Eight pairs in 24 evenly spaced levels, with a repulsion that is offset near the Fermi level

A grain has 24 twofold levels at ε₁, …, ε₂₄ = 0, 1, …, 23. With b_i† creating a pair in level i and n_i = b_i†b_i = 0 or 1, H = Σ 2ε_i n_i − Σ G_ij b_i†b_j, where G_ij = 0 if both i and j lie in 6…11, and −1 otherwise. Bound the lowest energy E of 16 electrons that are all paired (735,471 states).

Bounds are rounded outwards (lower ones down, upper ones up). Gaps come from the printed numbers.

The best single filling of eight levels gives E ≤ 56 + 5 = 61. Second-order perturbation theory lowers that by 1²/7 + 1²/9 + 1²/9 + 1²/9 + … (119 terms) ≈ 5.525, to 55.475, which the bounds below show to be under E. ⟨H⟩ is linear in the positive matrix P_ij = ⟨b_i†b_j⟩ of trace 8, and a single pair's energies are ≥ 0.30, 2.32, 4.29, 6.17, …, so E ≥ 8·0.30 = 2.40. Yang's cap of 8·17/24 = 17/3 on P's eigenvalues gives E ≥ (17/3)·0.30 + (7/3)·2.32 ≥ 7.11.

Projected BCS gives E ≤ 58.411, a gain of 2.589 on the single filling, and gaps are shares of that. Minimizing ⟨H⟩ under more and more conditions that every state obeys (⪰ 0 marks a Gram matrix) gives lower bounds:
(1) P ⪰ 0, ⟨n_i⟩ ≤ 1 and Σ⟨n_i⟩ = 8 (300 moments, 0.1 s): E ≥ 42.397, gap 619%. This optimum has |P(6,7)| = 1.00, above √((1 − ⟨n₆⟩)(1 − ⟨n₇⟩)) = √((1 − 1.00)(1 − 1.00)), which (2) forbids.
(2) Holes, ⟨b_i b_j†⟩ ⪰ 0 (300 moments, 0.2 s): E ≥ 56.641, gap 68%.
(3) Positive density matrices for all 276 sets of two levels (576 moments, 0.7 s): E ≥ 56.641, no gain to these digits.
(4) ⟨n_i n_j⟩ ⪰ 0 and Σ_j ⟨n_i n_j⟩ = 8⟨n_i⟩ (576 moments, 0.9 s): E ≥ 56.826, gap 61%. This optimum violates (5), with the eigenvalue −0.020 at k = 8.
(5) The 48 matrices ⟨m b_i†b_j + (1 − m) b_j b_i†⟩ ⪰ 0, with m = n_k or 1 − n_k and i, j ≠ k (576 moments, 2 s): E ≥ 56.830, gap 61%.
At (5), dropping (2) gives 56.752, (3) gives 56.646 and (4) gives 56.801.

Some of the moments at some of these optima (uncertified), beside the trial states':
optimum | (1) | (2) | (4) | projected BCS
⟨n₁⟩ | 1.00 | 0.98 | 0.99 | 0.99
⟨n₅⟩ | 1.00 | 0.94 | 0.96 | 0.99
⟨n₆⟩ | 1.00 | 0.90 | 0.94 | 0.99
⟨n₇⟩ | 1.00 | 0.80 | 0.89 | 0.99
⟨n₈⟩ | 0.47 | 0.66 | 0.79 | 0.99
⟨n₉⟩ | 0.26 | 0.34 | 0.22 | 0.01
⟨n₁₀⟩ | 0.16 | 0.21 | 0.11 | 0.004
⟨n₁₁⟩ | 0.11 | 0.11 | 0.06 | 0.003
⟨n₁₂⟩ | 0.00 | 0.04 | 0.03 | 0.01
⟨n₂₄⟩ | 0.00 | 0.003 | 0.003 | 0.002
P(8,1) | −0.54 | −0.05 | −0.03 | 0.01
P(8,7) | 0.68 | 0.26 | 0.14 | 0.01
P(8,9) | 0.35 | 0.44 | 0.34 | −0.03
P(8,10) | 0.28 | 0.33 | 0.21 | −0.02
P(8,24) | 0.00 | −0.03 | −0.03 | −0.02
P's top eigenvalue | 6.09 | 2.03 | 1.59 | 1.11

So E is 56.830 to 58.411, with the lower bound from step (5), whose own certificate isn't printed. Other sectors are bounded by separate runs of step (5) and of the trial states. With levels 8 and 9 blocked by single electrons (energy 7 + 8) and seven pairs in the rest, the total is 59.347 to 59.766. Breaking that pair changes the energy by 0.936 to 2.936, against 1 without interaction. With levels 7 and 9 blocked by single electrons (energy 6 + 8) and seven pairs in the rest, the total is 60.259 to 60.747. Breaking that pair changes the energy by 1.848 to 3.917, against 2 without interaction.